Bounds on the torsion barrier of H₂AlSH

H₂AlSH has a symmetric H₂Al–S unit in the yz plane, with z pointing from Al to S, and H′ turned about z by τ from the +y side. The geometries, and the symmetries whose lowest states are wanted, are (each labelled in its own group):
τ | Al–H | Al–S | S–H′ | ∠HAlS | ∠AlSH′ | state | configuration
0° | 1.58 Å | 2.20 Å | 1.35 Å | 118° | 95° | ¹A′ in Cs | 11a′² 12a′² 13a′² 3a″²
90° | 1.58 Å | 2.23 Å | 1.36 Å | 120° | 91° | ¹A′ in Cs | 11a′² 3a″² 12a′² 4a″²

At each geometry Ĥ is the Coulomb Hamiltonian of 8 electrons (24 more are frozen) in 9 orbitals: the highest occupied orbitals of restricted Hartree–Fock in cc-pVDZ, and the virtual combinations that complete the STO-3G space by largest overlap. Its rounded integrals define a finite-basis problem, not the continuum one. Bound the energy differences, in mEh, from k Lanczos steps on each Hartree–Fock (HF) determinant. Bounds are rounded outwards. Widths are taken from the printed bounds; other table entries, intermediate steps and diagnostics use unrounded values.

As exceptions, Ritz differences, bounds on differences and percentages based on them come from bounds that are already rounded. The percentage after “at least” is rounded down.

Count each spectrum from its own HF energy (−641.228 Eh at 0°), so that the first Lanczos element is a₁ = 0. Later diagonal elements are a_k, and off-diagonal ones b_k. β is the second level rounded down, proved by an untimed Cholesky factorization of the whole matrix with its lowest state lifted. Percentages are the largest uncertified weights of excitations.
τ | HF energy | states | second level | β | largest part of b₁² | b₁ | a₂ | b₂
0° | 0 | 2744 | 89% 3a″ → 4a″ | 297 | 14% 11a′² → 15a′² | 182.88 | 1261.00 | 361.74
90° | 11.55764 | 2688 | 93% 12a′ → 13a′ | 299 | 23% 11a′² → 15a′² | 180.46 | 1264.12 | 335.95

The lowest Ritz value U is an upper bound, and Temple's U − σ²/(β − U) a lower one. Lehmann's, the best from the same moments, is the lowest level after adding the diagonal element that makes β an eigenvalue. Take k = 2. At 0°, U = 1261.00/2 − √(1261.00²/4 + 182.88²) ≈ −25.99, with the residual σ = 361.74×25.99/√(182.88² + 25.99²) = 50.90, so Temple gives −25.99 − 50.90²/322.99 ≈ −34.1. Lehmann's extra element is 297 + 361.74²/(1261.00 − 297 + 182.88²/297) = 418.5, which gives −33.3. At 90°, U = 1264.12/2 − √(1264.12²/4 + 180.46²) ≈ −25.26, with the residual σ = 335.95×25.26/√(180.46² + 25.26²) = 46.57, so Temple gives −25.26 − 46.57²/324.26 ≈ −32.0. Lehmann's extra element is 299 + 335.95²/(1264.12 − 299 + 180.46²/299) = 404.1, which gives −31.5.

To enclose the difference between 90° and 0° (uncertified, 12.72), start from that of the HF energies, add a bound on the first one's correlation energy, and subtract the opposite bound on the second's. The correlation energies shown use Lehmann's bound:
k | ms | correlation, 0° | correlation, 90° | Ritz difference (no bound) | Temple | Lehmann | width/difference
1 | 13 | [−112.7, 0] | [−109.0, 0] | 11.6 | [−97.5, 124.3] | [−97.5, 124.3] | 17
2 | 25 | [−33.3, −25.9] | [−31.5, −25.2] | 12.3 | [5.4, 20.5] | [5.9, 19.7] | 1.1
3 | 38 | [−28.8, −27.3] | [−27.5, −26.4] | 12.46 | [11.0, 14.4] | [11.3, 14.0] | 0.21
4 | 51 | [−28.11, −27.68] | [−26.94, −26.63] | 12.61 | [12.12, 13.34] | [12.29, 13.04] | 0.059
6 | 76 | [−27.911, −27.834] | [−26.751, −26.712] | 12.68 | [12.602, 12.898] | [12.640, 12.757] | 0.0092
8 | 100 | [−27.891, −27.876] | [−26.732, −26.725] | 12.71 | [12.694, 12.760] | [12.701, 12.724] | 0.0018

Against the uncertified −27.886 and −26.728, the printed upper bounds at k = 4 are off by 0.206 and 0.098, which cancel to 0.108 in their difference. In the enclosure they add, along with Lehmann's 0.224 and 0.212, to 0.74 before its own rounding. The first row to prove that 90° lies above 0° is k = 2. Correlation within this space raises the difference by at least 9.8%.

τ | largest weights (uncertified) | correlation, k = 8 | above 0° | kJ/mol | CCSD(T), kJ/mol
0° | 98% RHF | [−27.891, −27.876] | 0 | 0 | 0
90° | 98% RHF | [−26.732, −26.725] | [12.701, 12.724] | [33.34, 33.41] | 33

No other symmetry of the same spin in this space falls below these bounds. So in this model any path from 0° through the 90° geometry climbs at least 33.34 kJ/mol; other paths are not bounded. The last column, uncertified, correlates the valence electrons in all of cc-pVDZ. It puts 90° 1.1% below the middle of its interval.